Relaxation rate of a birth–death process with stimulated and spontaneous emission

A count n = 0, 1, 2, … rises by one at rate b(n) = 2(n + 1) (stimulated and spontaneous emission) and falls by one at rate d(n) = 0.05n(n − 1)(n − 2) + 0.1n(n + 3) (three-body loss + recombination with an excess partner). Bound the generator's gap Δ, with no cut-off on n.

Bounds are rounded outwards (lower ones down, upper ones up), and the constant B in Hardy's inequality is rounded up. Percentages come from the printed bounds.

For any observable f, the differences f(n+1) − f(n) decay under a tridiagonal matrix whose row n is −d(n), a(n) = b(n) + d(n+1), −b(n+1). Constants drop out, so its lowest level is Δ. A positive trial vector with successive ratios v(n) gives Chen's Barta-type bound Δ ≥ inf κ(n), κ = a(n) − d(n)/v(n−1) − b(n+1)v(n).
With v = 1, κ = 0.15n² + 0.05n − 1.6, and runs −1.6, −1.4, −0.9, −0.1, 1, 2.4, …. Its least value is at n = 0, and gives no bound.

From π(n+1)/π(n) = b(n)/d(n+1), the equilibrium π runs 0.0012, 0.0061, 0.024, 0.069, 0.139, 0.198, 0.208, 0.167, 0.104, 0.052, 0.021, 0.0072, 0.0021, …, with median 6. Hardy's inequality gives Δ ≥ 1/(4B), where B is the largest product of a tail's probability and the resistance Σ1/(πb) between it and the median. From the unrounded π, the largest on each side are 0.0012127 × 463.37 for n ≤ 0 and 0.18747 × 0.71761 for n ≥ 8. So Δ ≥ 1/(4 × 0.562) ≥ 0.444.

To force κ ≥ x, take p(n) = b(n+1)v(n) from the pivots p(n) = a(n) − x − b(n)d(n)/p(n−1):
n | b | d | a | p at x = 1.54, rounded down | at 1.56, up
0 | 2 | 0 | 2.4 | 0.86 | 0.84
1 | 4 | 0.4 | 5 | 1.59 | 1.54
2 | 6 | 1 | 8.1 | 2.78 | 2.65
3 | 8 | 2.1 | 12 | 4.41 | 4.11
4 | 10 | 4 | 17 | 6.38 | 5.71
5 | 12 | 7 | 23.4 | 8.69 | 7.13
6 | 14 | 11.4 | 31.5 | 11.5 | 7.56
7 | 16 | 17.5 | 41.6 | 15.7 | 3.01
8 | 18 | 25.6 | 54 | 23.1 | −100
9 | 20 | 36 | 69 | – | –
As p(8) ≥ b(9), continue with v = 1. Then κ(9 + j) − 1.54 ≥ 0.15j² + 2.75j + 9.46 ≥ 0, so Δ ≥ 1.54. The pivot −100 shows that a finite block has a level at or below 1.56, so Δ ≤ 1.56.

The same two tests, with x optimized:
pivots kept | tail v | Δ ≥ | Δ ≤ | width over the best upper bound | seconds
2 | 1 | none | 1.89 | – | 0.04
4 | 1 | none | 1.644 | – | 0.04
6 | 1 | 1.17 | 1.583 | 27% | 0.04
8 | 1 | 1.536 | 1.5590 | 1.5% | 0.04
10 | 1 | 1.55006 | 1.5521 | 0.13% | 0.04
12 | 1 | 1.55084 | 1.55096 | 0.0077% | 0.04
14 | 1 | 1.55087 | 1.55088 | <0.001% | 0.04

So 1.55087 ≤ Δ ≤ 1.55088, a width of under 0.001% of the upper bound. Hardy reaches 29% of that bound. The test function n has ⟨b⟩/Var n ≈ 13.7/3.62, about 2.44 times that bound (uncertified).